Casimir bounds for Fe₈ as an 8-site fragment of the triangular lattice

All 8 sites are Fe³⁺ (s = 5/2). H = Σ J Sᵢ·Sⱼ over 12 bonds (model values, cm⁻¹):
J = 60 on 1–2, 1–3, 2–3, 3–4, 3–5, 4–5, 4–6, 5–8, 6–7, 7–8
J = 50 on 4–7, 5–7
Bound E₀, the lowest of its 1,679,616 energies, by splitting H into solvable pieces.

Bounds are rounded outwards (lower ones down, upper ones up). Gaps, the slack and its shares come from the printed numbers.

If H is a sum of pieces, E₀ is at least the sum of their lowest eigenvalues. S(A) sums the spins on the sites A, so S(A)² = Σ s(s+1) + 2Σ Sᵢ·Sⱼ. Two such spins of sizes a and b, coupled to c (written a ⊗ b → c), have S(A)·S(B) = [c(c+1) − a(a+1) − b(b+1)]/2. Images are under the 4 symmetries generated by (1 2) and (4 5)(6 8).

Minimizing each bond, E₀ ≥ −10×60×(5/2)×(5/2 + 1) − 2×50×(5/2)×(5/2 + 1) = −6125. That would need S₃·S(1,2,4,5) = −4×8.75 = −35, below its minimum −27.5.

A star is a site with some of its neighbours. A linear program shares the couplings among stars:
  30 S₃·S(1,2,4,5) ≥ −30×(5/2)×(10 + 1) = −825
  20 S₄·S(3,5,6,7) ≥ −20×(5/2)×(10 + 1) = −550; likewise S₅·S(3,4,7,8)
  30 S₇·S(4,5,6,8) ≥ −30×(5/2)×(10 + 1) = −825
  10 S₄·S(3,5,6) ≥ −10×(5/2)×(15/2 + 1) = −212.5; likewise S₅·S(3,4,8)
  30 S₁·S(2,3) ≥ −30×(5/2)×(5 + 1) = −450; likewise S₂·S(1,3)
  30 S₆·S(4,7) ≥ −30×(5/2)×(5 + 1) = −450; likewise S₈·S(5,7)
Pairs in several pieces get their full J: 2×30 = 60 on 1–2, 1–3, 6–7; 30 + 20 + 10 = 60 on 3–4, 4–6; 2×20 + 2×10 = 60 on 4–5; 30 + 20 = 50 on 4–7 (and pairs equivalent by symmetry). So E₀ ≥ −825 − 2×550 − 825 − 2×212.5 − 2×450 − 2×450 = −4975. No weights do better: ⟨Sᵢ·Sⱼ⟩ = −8.75 on 1–2; −6.25 on 1–3, 2–3, 4–5, 4–7, 5–7; −7.5 on 3–4, 3–5, 4–6, 5–8, 6–7, 7–8 obeys all such inequalities at this energy. But it makes S(1,2,3)² = 26.25 + 2×(−8.75 − 2×6.25) = −16.25, below its minimum 0.75.

Adding triangles:
  30 S(1,2,3)² ≥ 30×(1/2)×(3/2) = 22.5
  30 S(3,4,5)² ≥ 30×(1/2)×(3/2) = 22.5
  25 S(4,6,7)² ≥ 25×(1/2)×(3/2) = 18.75; likewise S(5,7,8)²
  10 S₆·S(4,7) ≥ −10×(5/2)×(5 + 1) = −150; likewise S₈·S(5,7)
Pairs in several pieces get their full J: 50 + 10 = 60 on 4–6, 6–7 (and pairs equivalent by symmetry). Subtract the squares' s(s+1) terms, 330×8.75 = 2887.5. So E₀ ≥ 22.5 + 22.5 + 2×18.75 − 2×150 − 2887.5 = −3105. Bicliques such as S(3,7)·S(4,5) gain nothing.

S(A)², S(B)² and S(A)·S(B) commute, so mixed pieces are solvable too, bonded or not:
  −10 S(1,2,3)·S(4,6,7) + 5 S(1,2,3)² + 6 S(4,6,7)² is least at 1/2 ⊗ 1/2 → 1: −10×0.25 + 5×0.75 + 6×0.75 = 5.75 [2 images]
  40 S₃·S(1,2,4,5) + 10 S(1,2,4,5)² is least at 5/2 ⊗ 5 → 5/2: 40×(−15) + 10×30 = −300
  −10 S₄·S(1,2,7,8) + 5 S(1,2,7,8)² is least at 5/2 ⊗ 2 → 9/2: −10×5 + 5×6 = −20 [2 images]
  20 S₄·S(3,5,6,7) + 5 S(3,5,6,7)² is least at 5/2 ⊗ 5 → 5/2: 20×(−15) + 5×30 = −150 [2 images]
  28 S₆·S(4,7) + 9 S(4,7)² is least at 5/2 ⊗ 3 → 1/2: 28×(−10) + 9×12 = −172 [2 images]
Pairs in several pieces get their full J: 20 + 4×10 = 60 on 1–2; 40 + 2×10 = 60 on 1–3; 20 − 2×10 = 0 on 1–4; 10 − 10 = 0 on 1–6, 3–6, 4–8; 2×10 − 2×10 = 0 on 1–7, 3–7; 40 + 20 + 10 − 10 = 60 on 3–4; 3×20 = 60 on 4–5; 28 + 20 + 12 = 60 on 4–6; 20 + 18 + 12 + 10 − 10 = 50 on 4–7; 28 + 12 + 2×10 = 60 on 6–7 (and pairs equivalent by symmetry). Subtract the squares' s(s+1) terms, 222×8.75 = 1942.5. So E₀ ≥ 2×5.75 − 300 − 2×20 − 2×150 − 2×172 − 1942.5 = −2915.

Any state's mean energy bounds E₀ from above. A collinear state with 2, 4, 5, 7 down frustrates 1–3, 4–5, 4–7, 5–7 and gives −8×375 + 2×312.5 + 2×375 = −1625. In a coupled state Sᵢ acts as gᵢS(A) (projection theorem), with g = 1 at first. Joining A to B adds the energy K times the product S(A)·S(B), where K = Σ J gᵢgⱼ over the bonds between them:
  Align S(4,8) to 5: g = 1/2.
  Align S(5,6) to 5: g = 1/2.
  S₁ with S₂, 5/2 ⊗ 5/2 → 2: product (6 − 8.75 − 8.75)/2 = −5.75, K = 60, energy −345; g scales by 1/2 and 1/2.
  S(4,8) with S(5,6), 5 ⊗ 5 → 4: product (20 − 30 − 30)/2 = −20, K = 3×60×(1/2)×(1/2) = 45, energy −900; g scales by 1/2 and 1/2.
  S(4,5,6,8) with S₇, 4 ⊗ 5/2 → 3/2: product (3.75 − 20 − 8.75)/2 = −12.5, K = 2×50×(1/4) + 2×60×(1/4) = 55, energy −687.5; g scales by (20 − 12.5)/3.75 = 2 and −1.
  S(1,2) with S(4…8), 2 ⊗ 3/2 → 7/2: product (15.75 − 6 − 3.75)/2 = 3, K = 0, energy 0; g scales by (6 + 3)/15.75 = 4/7 and 3/7.
  S(1,2,4…8) with S₃, 7/2 ⊗ 5/2 → 1: product (2 − 15.75 − 8.75)/2 = −11.25, K = 2×60×(2/7) + 2×60×(3/14) = 60, energy −675.
So E₀ ≤ −345 − 900 − 687.5 − 675 = −2607.5, with S = 1.

method | certified E₀ | relative gap to −2709.6
12 bonds | ≥ −6125.0 | 126%
+ 48 stars | ≥ −4975.0 | 84%
+ 5 triangles | ≥ −3105.0 | 15%
+ 3 bicliques | ≥ −3105.0 | 15%
9 pieces as above | ≥ −2915.0 | 7.6%
best mixed pieces found (0.3 s) | ≥ −2900.8 | 7.1%
SDP, ⟨O†O⟩ ≥ 0 for O linear in the spins (14 moments, <0.1 s) | ≥ −3080.1 | 14%
SDP, O quadratic (168 moments, 0.1 s) | ≥ −2782.9 | 2.7%
collinear | ≤ −1625.0 | 40%
coupled | ≤ −2607.5 | 3.8%
matrix-product state (79 multiplets kept, S = 1, 2 s) | ≤ −2709.6 | 0

Uncertified ⟨Sᵢ·Sⱼ⟩, averaged over images, in the matrix-product state (coupled state in brackets): −5.75 (−5.75) on 1–2, −3.26 (−3.21) on 1–3, −3.19 (−2.41) on 3–4, −4.37 (−5.00) on 4–5, −5.46 (−5.00) on 4–6, −1.07 (−3.13) on 4–7, −4.73 (−3.13) on 6–7. The last split's slack, −2709.6 + 2915 = 205.4, divides among its pieces by how far their means in that state (from unrounded correlations) exceed their minima:
piece | mean | minimum | share with images
−10 S(1,2,3)·S(4,6,7) + 5 S(1,2,3)² + 6 S(4,6,7)² | 37 | 5.75 | 30%
28 S₆·S(4,7) + 9 S(4,7)² | −147 | −172 | 24%
−10 S₄·S(1,2,7,8) + 5 S(1,2,7,8)² | 0.3 | −20 | 20%
20 S₄·S(3,5,6,7) + 5 S(3,5,6,7)² | −133.3 | −150 | 16%
40 S₃·S(1,2,4,5) + 10 S(1,2,4,5)² | −282 | −300 | 9%
Rounding makes the shares total 99%.